Valence bonds for a Heisenberg magnet on a square pyramid

Site i has spin sᵢ and spin vector Sᵢ (ħ = 1). Enclose the lowest level E₀ of total spin 1/2, for
  (a) H = 3S₁·S₂ + 3S₁·S₄ + 4S₁·S₅ + 3S₂·S₃ + 4S₂·S₅ + 3S₃·S₄ + 4S₃·S₅ + 4S₄·S₅, with all spins 1/2
  (b) H = S₁·S₂ + S₁·S₄ + 2S₁·S₅ + S₂·S₃ + S₂·S₅ + S₃·S₄ + 2S₃·S₅ + S₄·S₅, with all spins 1/2
  (c) H = 2S₁·S₂ + S₁·S₄ + 2S₁·S₅ + 2S₂·S₃ + S₂·S₅ + S₃·S₄ + 2S₃·S₅ + S₄·S₅, with all spins 1/2

Bounds, including those on percentages, are rounded outwards (lower ones down, upper ones up). Percentages come from the rounded numbers as printed.

(a) Let (i j) be the singlet ↑ᵢ↓ⱼ − ↓ᵢ↑ⱼ, and let the unpaired spin point up. A basis is a = (1 2)(3 4), b = (2 3)(4 5), c = (1 2)(4 5), d = (1 4)(2 3), e = (2 5)(3 4). The operator Tᵢⱼ = ½ − 2Sᵢ·Sⱼ is 1 minus the swap, and crossed bonds reduce by (1 3)(2 4) = (1 2)(3 4) + (1 4)(2 3) and (1 3)↑₂ = (1 2)↑₃ + (2 3)↑₁. It turns a, b, c, d, e into
  T₁₂: 2a, −c, 2c, −a, −a
  T₁₄: −d, −d, a + b + c + d + e, 2d, a + b + c + d + e
  T₁₅: a + e, b + d, −a − b − d − e, b + d, a + e
  T₂₃: −d, 2b, −b, 2d, −b
  T₂₅: −e, −e, a + b + c + d + e, a + b + c + d + e, 2e
  T₃₄: 2a, −e, −a, −a, 2e
  T₃₅: a + c, b + e, a + c, −a − b − c − e, b + e
  T₄₅: −c, 2b, 2c, −b, −b
Here H = 7 + K/2 with K = −3T₁₂ − 3T₁₄ − 4T₁₅ − 3T₂₃ − 4T₂₅ − 3T₃₄ − 4T₃₅ − 4T₄₅, and
  Ka = −20a + 6d
  Kb = −22b + 3c − d + 3e
  Kc = −4a − 25c − 3d − 3e
  Kd = 6a − 20d
  Ke = −4a − 3c − 3d − 25e

The characteristic polynomial is x⁵ + 112x⁴ + 4960x³ + 108400x² + 1166704x + 4932928 = (x + 14)(x + 22)²(x + 26)(x + 28). The lowest root is −28. Hence E₀ = −7. The best single pairing, (1 2)(4 5), has −21/4, so resonance supplies about 25% of E₀. An eigenvector is a + c + e.

(b) Here H = 5/2 + K/2 with K = −T₁₂ − T₁₄ − 2T₁₅ − T₂₃ − T₂₅ − T₃₄ − 2T₃₅ − T₄₅, and
  Ka = −8a − c + 2d − e
  Kb = −8b + c − d
  Kc = −a + b − 8c
  Kd = 3a + c − 7d + e
  Ke = −2a − b − c − d − 9e

The characteristic polynomial is x⁵ + 40x⁴ + 630x³ + 4880x² + 18569x + 27720 = (x + 5)(x + 7)(x + 8)(x + 9)(x + 11). The lowest root is −11. Hence E₀ = −3. The best single pairing, (1 2)(3 5), has −9/4, so resonance supplies about 25% of E₀. An eigenvector is 3a + 2c − d + 2e.

(c) Here H = 3 + K/2 with K = −2T₁₂ − T₁₄ − 2T₁₅ − 2T₂₃ − T₂₅ − T₃₄ − 2T₃₅ − T₄₅, and
  Ka = −10a − c + 3d − e
  Kb = −10b + 2c − d
  Kc = −a + 2b − 10c
  Kd = 4a + c − 9d + e
  Ke = −a − c − d − 9e

The characteristic polynomial is x⁵ + 48x⁴ + 904x³ + 8348x² + 37784x + 67008 = (x + 6)(x + 8)(x³ + 34x² + 380x + 1396). At x = −13.71 − u, x³ + 34x² + 380x + 1396 is −(u³ + 7.13u² + 11.6123u + 0.00841…), which has no zero for u ≥ 0, and at x = −13.7 it has the other sign, 0.107. The factor x + 8 vanishes at −8 and x + 6 vanishes at −6. So the lowest root lies between −13.71 and −13.7. Hence −3.855 ≤ E₀ ≤ −3.85. The best single pairing, (1 5)(2 3), has −3, so resonance supplies between 22% and 23% of E₀.